Two-mode Rabi model with a Kerr term: can a converged truncation be trusted?

A doublet (σz = ±1, σ₊ = σ₋† = |↑⟩⟨↓|) couples to untruncated oscillators a and b. In units of a's quantum,
H = a†a + b†b + 6σz + 0.001a†²a² + 1.02(ab + a†b†)(σ₊ + σ₋).
Among the states that H connects to |1,0,↓⟩ (one quantum in a, none in b), the lowest level seems to settle when a few are kept. Is that plateau the sector's ground energy?

Bounds are rounded outwards (lower ones down, upper ones up). Gaps and percentages come from the printed numbers, and the percentage for the plateau is rounded up.

abσ₊ annihilates |1,0,↓⟩, and a†b†σ₊ and a†b†σ₋ alternately generate |1,0,↓⟩, |2,1,↑⟩, |3,2,↓⟩, |4,3,↑⟩, |5,4,↓⟩, …. In this chain d(n) = ⟨n|H|n⟩ and β(n) = ⟨n−1|H|n⟩², counting sites from 0.
|2j+1,2j,↓⟩: d(2j) = (2j+1) + 2j − 6 + 0.001(2j+1)(2j) = 0.004j² + 4.002j − 5, β(2j) = 1.0404(2j+1)(2j).
|2j+2,2j+1,↑⟩: d(2j+1) = (2j+2) + (2j+1) + 6 + 0.001(2j+2)(2j+1) = 0.004j² + 4.006j + 9.002, β(2j+1) = 1.0404(2j+2)(2j+1).
Thus d = −5, 9.002, −0.994, 13.012, 3.02, 17.03, 7.042, 21.056, … and β = 0, 2.0808, 6.2424, 12.4848, 20.808, 31.212, 43.6968, 58.2624, ….

Cut after sites 1, 2, 3, 4, 6 and 8, the chain gives the upper bounds −5.147062, −5.164238, −5.168076, −5.168866, −5.169125 and −5.169145.

Further along, a flat wave of alternating sign has about this energy:
n | (d(n) + d(n+1))/2 | β(n+1) | β(n+2) | mean d minus both √β
2 | 6.009 | 12.4848 | 20.808 | −2.09
4 | 10.025 | 31.212 | 43.6968 | −2.17
10 | 22.121 | 137.3328 | 162.3024 | −2.34
20 | 42.441 | 480.6648 | 526.4424 | −2.43
40 | 83.681 | 1791.5688 | 1878.9624 | −1.99
100 | 212.201 | 10718.2008 | 10930.4424 | 4.12
200 | 442.401 | 42242.3208 | 42662.6424 | 30.3
400 | 962.801 | 167714.5608 | 168551.0424 | 143

For any weight q > 0, a link can lower the energy by at most qψ(n)² + (β/q)ψ(n−1)², by a completed square. So H ≥ diag R, with R(n) = d(n) − q(n) − β(n+1)/q(n+1) and q(0) = 0. The weights q(2j) = 0.9(2j+1) and q(2j+1) = 1.02(2j+2) give, for n ≥ 1,
R(2j) = 0.004j² + 4.002j − 5 − 0.9(2j+1) − 1.02(2j+1) = 0.004j² + 0.162j − 6.92,
R(2j+1) = 0.004j² + 4.006j + 9.002 − 1.02(2j+2) − 1.156(2j+2) = 0.004j² − 0.346j + 4.65.
So the lowest energy is E ≥ R(2) = −6.754.

Now keep up to 17 sites exact. Positive Schur pivots on those sites prove each lower bound. With S = d(0) − E ≈ 0.169:
last site kept | lower (pivots) | upper (chain cut there) | gap/S | time
2 | −6.58 (tail) | −5.16 | 8.4 | 3 ms
4 | −6.40 (tail) | −5.16 | 7.3 | 4 ms
6 | −6.21 (tail) | −5.16 | 6.2 | 5 ms
9 | −6.01 (tail) | −5.16 | 5.0 | 4 ms
13 | −5.59 (tail) | −5.16 | 2.5 | 4 ms
16 | −5.1691480043 | −5.1691479997 | 2.7e-8 | 4 ms
(tail): set by the least R further out.

So the plateau is the lowest level, to within 0.002% of S. The last trial state peaks on site 0, |1,0,↓⟩, with ⟨a†a⟩ ≈ 1.03, ⟨b†b⟩ ≈ 0.0308 and ⟨σz⟩ ≈ −0.972 (uncertified). The first bound is short by 938% of S.